The fourth electron miniband of a CdTe/CdMgTe superlattice with eight layers in 22.3 nm

At zero in-plane momentum, an electron's envelope u(z) has H = −(d/dz) p (d/dz) + V, with p = (38.1/m) meV nm² for a relative mass m. These model layers repeat without end:

layer | material | d (nm) | V (meV) | m
1 | Cd0.7Mg0.3Te | 0.8 | 360 | 0.12
2 | CdTe | 5 | 0 | 0.1
3 | Cd0.7Mg0.3Te | 1.5 | 360 | 0.12
4 | CdTe | 3.5 | 0 | 0.1
5 | Cd0.7Mg0.3Te | 1.5 | 360 | 0.12
6 | CdTe | 3 | 0 | 0.1
7 | Cd0.7Mg0.3Te | 2 | 360 | 0.12
8 | CdTe | 5 | 0 | 0.1

Enclose miniband 4 for all Bloch vectors, in meV.

All bounds are rounded outwards (lower ones down, upper ones up). Widths, gaps and percentages come from the printed bounds.

A free (Neumann) cut lets u jump, so it can only lower the levels. A hard (Dirichlet) one forces u = 0, and can only raise them. Neither leaves any dependence on the Bloch vector. Cutting all eight interfaces leaves boxes with levels V + p(jπ/d)², from j = 0 if free and j = 1 if hard. Here p ≈ 317.5, 381.0, 317.5, 381.0, 317.5, 381.0, 317.5, 381.0 and pπ²/d² ≈ 4896, 150.4, 1393, 307.0, 1393, 417.8, 783.4, 150.4. Rounded outwards, the free levels start 0, 0, 0, 0, 150 and the hard ones 151, 151, 307, 418, 602.

Cutting through the middles of layers 1, 3, 5 and 7 leaves four wells.

between layers | lowest free levels ≥ | lowest hard levels ≤
1 and 3 | 45.4, 208.8 | 98.0, 392.9
3 and 5 | 80.1, 330.9 | 151.2, 608.7
5 and 7 | 99.5, 386.0 | 175.5, 702.6
7 and 1 | 48.0, 214.7 | 93.6, 374.7

Sorted, these put miniband 4 in [99.5, 175.5] and miniband 5 above 208.8, which proves a gap between them.

Each level is certified by a count. A layer's solution with end values u and w gives ⟨H − E⟩ = a(u² + w²) − 2buw, where q = √(|E − V|/p), a = pq cot qd and b = pq/sin qd (hyperbolic if E < V). Adding these forms gives an exact Schur complement, a cyclic matrix in which neighbouring interfaces couple by −b (the last by +b if u is antiperiodic). So the levels below E number Σ ⌊qd/π⌋, over layers with E > V, plus that matrix's negative pivots (Wittrick–Williams).

By Floquet theory the bottom of miniband 4 is the fourth antiperiodic level. At E = 141.5, with p and q unrounded in the later columns:

layer | E − V | q | qd | a | b
1 | −218.5 | 0.8296 | 0.664 | 453.50 | 369.17
2 | 141.5 | 0.6094 | 3.047 | −2449.72 | 2460.70
3 | −218.5 | 0.8296 | 1.244 | 311.08 | 165.52
4 | 141.5 | 0.6094 | 2.133 | −146.27 | 274.42
5 | −218.5 | 0.8296 | 1.244 | 311.08 | 165.52
6 | 141.5 | 0.6094 | 1.828 | −61.14 | 240.10
7 | −218.5 | 0.8296 | 1.659 | 283.18 | 104.01
8 | 141.5 | 0.6094 | 3.047 | −2449.72 | 2460.70

From the interface before layer 1, the diagonal is −1996.22, −1996.22, −2138.64, 164.81, 164.81, 249.94, 222.04, −2166.54 and the corner entry 2460.70. These rounded entries have pivots −1996, −1928, 1002, 137, −383, 321, 42.7, 1.2, of the same signs as the exact ones, so the count is 0 + 3 = 3 and the bottom is above 141.5.

The top of miniband 4 is the fourth periodic level. At E = 146:

layer | E − V | q | qd | a | b
1 | −214 | 0.8210 | 0.657 | 452.37 | 369.72
2 | 146 | 0.6190 | 3.095 | −5076.44 | 5081.92
3 | −214 | 0.8210 | 1.231 | 309.21 | 166.32
4 | 146 | 0.6190 | 2.167 | −159.91 | 284.95
5 | −214 | 0.8210 | 1.231 | 309.21 | 166.32
6 | 146 | 0.6190 | 1.857 | −69.43 | 245.86
7 | −214 | 0.8210 | 1.642 | 280.96 | 104.86
8 | 146 | 0.6190 | 3.095 | −5076.44 | 5081.92

From the interface before layer 1, the diagonal is −4624.07, −4624.07, −4767.23, 149.30, 149.30, 239.78, 211.53, −4795.48 and the corner entry −5081.92. These rounded entries have pivots −4624, −4595, 854, 117, −545, 291, 3.5, −124, of the same signs as the exact ones, so the count is 0 + 4 = 4 and the top is below 146.

Bisecting on the same count gives the levels for each choice of cut:

cut at | bottom ≥ | top ≤ | excess over the last row's width | time
every interface | 0 | 418 | 9336% | –
every barrier | 99.5 | 175.5 | 1616% | 0.6 s
middle of layer 1 only | 141.50 | 145.93 | none to these digits | 0.1 s on average
middle of layer 2 only | 106 | 223 | 2541% | –
middle of layer 3 only | 138.0 | 152.9 | 236% | –
middle of layer 4 only | 116 | 232 | 2519% | –
middle of layer 5 only | 112.2 | 154.4 | 853% | –
middle of layer 6 only | 132 | 234 | 2202% | –
middle of layer 7 only | 133.2 | 156.8 | 433% | –
middle of layer 8 only | 106 | 223 | 2541% | –
no cut | 141.50 | 145.93 | – | 86 ms

The free cut in layer 5 loses about 29 at the bottom. Adding γu² just after it and subtracting γu² just before it changes nothing in the uncut crystal, but makes the bound 136.26 at γ = 420, 141.50 at γ = 840 and 135.65 at γ = 1700 meV nm. These γ are chosen from the uncut crystal's edge state, as about half, once and twice its p(du/dz)/u ≈ 836 there.

With no cut, the bottom is also at most 141.51 and the top at least 145.92, so the width lies in [4.41, 4.43]. Miniband 3 ends in [105.96, 105.97], so the gap below lies in [35.53, 35.55]. Miniband 5 starts in [234.33, 234.34], so the gap above lies in [88.40, 88.42].